Five quantum particles joined as a network of 6 bonds: bounds from springs

Five distinguishable particles of mass 1, except that number 5 has mass 4, move in the three-dimensional continuum at zero total momentum. They are bonded along 12, 15, 25, 34, 35, 45, and H = Σpᵢ²/2mᵢ + Σ_bonds v(r), with ħ = 1. Bound the ground-state energy E for v = √r and v = r⁴.

Bounds are rounded outwards (lower ones down, upper ones up), and the constants in their formulas in the safe direction. Percentages come from the printed numbers.

If the kinetic energy is at least Σap², with each p conjugate to its bond, then E is at least the sum of the lowest levels e(a) of ap² + v. The naive split divides each particle's 1/2m equally among its bonds. Any springs kr²/2 on the bonds give a split that wastes nothing: if their ground state has ⟨r²⟩ = (3/2)D on a bond, then a = kD²/2 and p = Σₗ⟨rₗ·r⟩pₗ/⟨r²⟩ (optimized Hall–Post). In the tables D, a and e are rounded down in turn, and sums count each bond of a row. For k = 1 the normal modes' z = ω² solve (z − 1)(z − 2)(z − 3)² = 0, and are 1, 2, 3, 3, so Σω = ΣD ≈ 5.878.
bonds | naive a | D | a
12, 34 | 1/4 + 1/4 = 1/2 | 1.15470 | 0.66666
15, 25, 35, 45 | 1/4 + 1/32 = 9/32 | 0.89222 | 0.39802

For v = √r, scaling gives e(a) ≥ 1.83339 a^(1/5). The best springs obey k ∝ 1/D^(3/4), solved by iteration (0.05 s) and rounded.
bond | naive e | e at k = 1 | tuned k | D | a | e
12 (×2) | 1.5960 | 1.69058 | 0.79 | 1.24514 | 0.61239 | 1.66211
15 (×4) | 1.4225 | 1.52488 | 1 | 0.91483 | 0.41845 | 1.54022
Summing over bonds gives E ≥ 8.8820 (naive), 9.48068 (k = 1) and 9.48510 (tuned k). Parabolas α + 0.226 kr²/2 that touch v lie above it, so envelope theory gives Σα + (3/2)Σω ≤ 6.0234 + 8.4401 × √0.226, and E ≤ 10.0358. A Gaussian with variances sD has ⟨H⟩ ≤ 2.1101/s + 7.4301 s^(1/4), so E ≤ 9.5275 at s = 1.11. Write it as exp(−ρ²/4s). Any function of this hyperradius ρ sees at most −0.70337∇² + 4.0558 √ρ in 12 dimensions, the operator that reproduces those terms, so E ≤ 9.5146. A sum of 50 Gaussians reaches 9.4969 (8.1 s).
Thus 9.48510 ≤ E ≤ 9.4969. Relative to the best upper bound, the three splits fall short by 6.5%, 0.17% and 0.12%, and the envelope misses by 5.7%. Tuning the springs closes 27% of the gap left at k = 1.

For v = r⁴, scaling gives e(a) ≥ 3.79967 a^(2/3). The best springs obey k ∝ D, solved by iteration (0.04 s) and rounded.
bond | naive e | e at k = 1 | tuned k | D | a | e
12 (×2) | 2.393 | 2.8996 | 1 | 1.19309 | 0.71173 | 3.0289
15 (×4) | 1.631 | 2.0559 | 0.81 | 0.96888 | 0.38018 | 1.9940
Summing over bonds gives E ≥ 11.310 (naive), 14.0228 (k = 1) and 14.0338 (tuned k). Parabolas α + 3.72 kr²/2 that touch v lie below it, so envelope theory gives Σα + (3/2)Σω ≥ −4.000 + 8.288 × √3.72, and E ≥ 11.985. A Gaussian with variances sD has ⟨H⟩ ≤ 2.0721/s + 99.030 s², so E ≤ 14.212 at s = 0.219. Functions of its hyperradius see at most −0.69070∇² + 0.58947 ρ⁴ in 12 dimensions, so E ≤ 14.145. A sum of 50 Gaussians reaches 14.076 (2.5 s).
Thus 14.0338 ≤ E ≤ 14.076. Relative to the best upper bound, the three splits fall short by 20%, 0.38% and 0.30%, and the envelope misses by 15%. Tuning the springs closes 21% of the gap left at k = 1.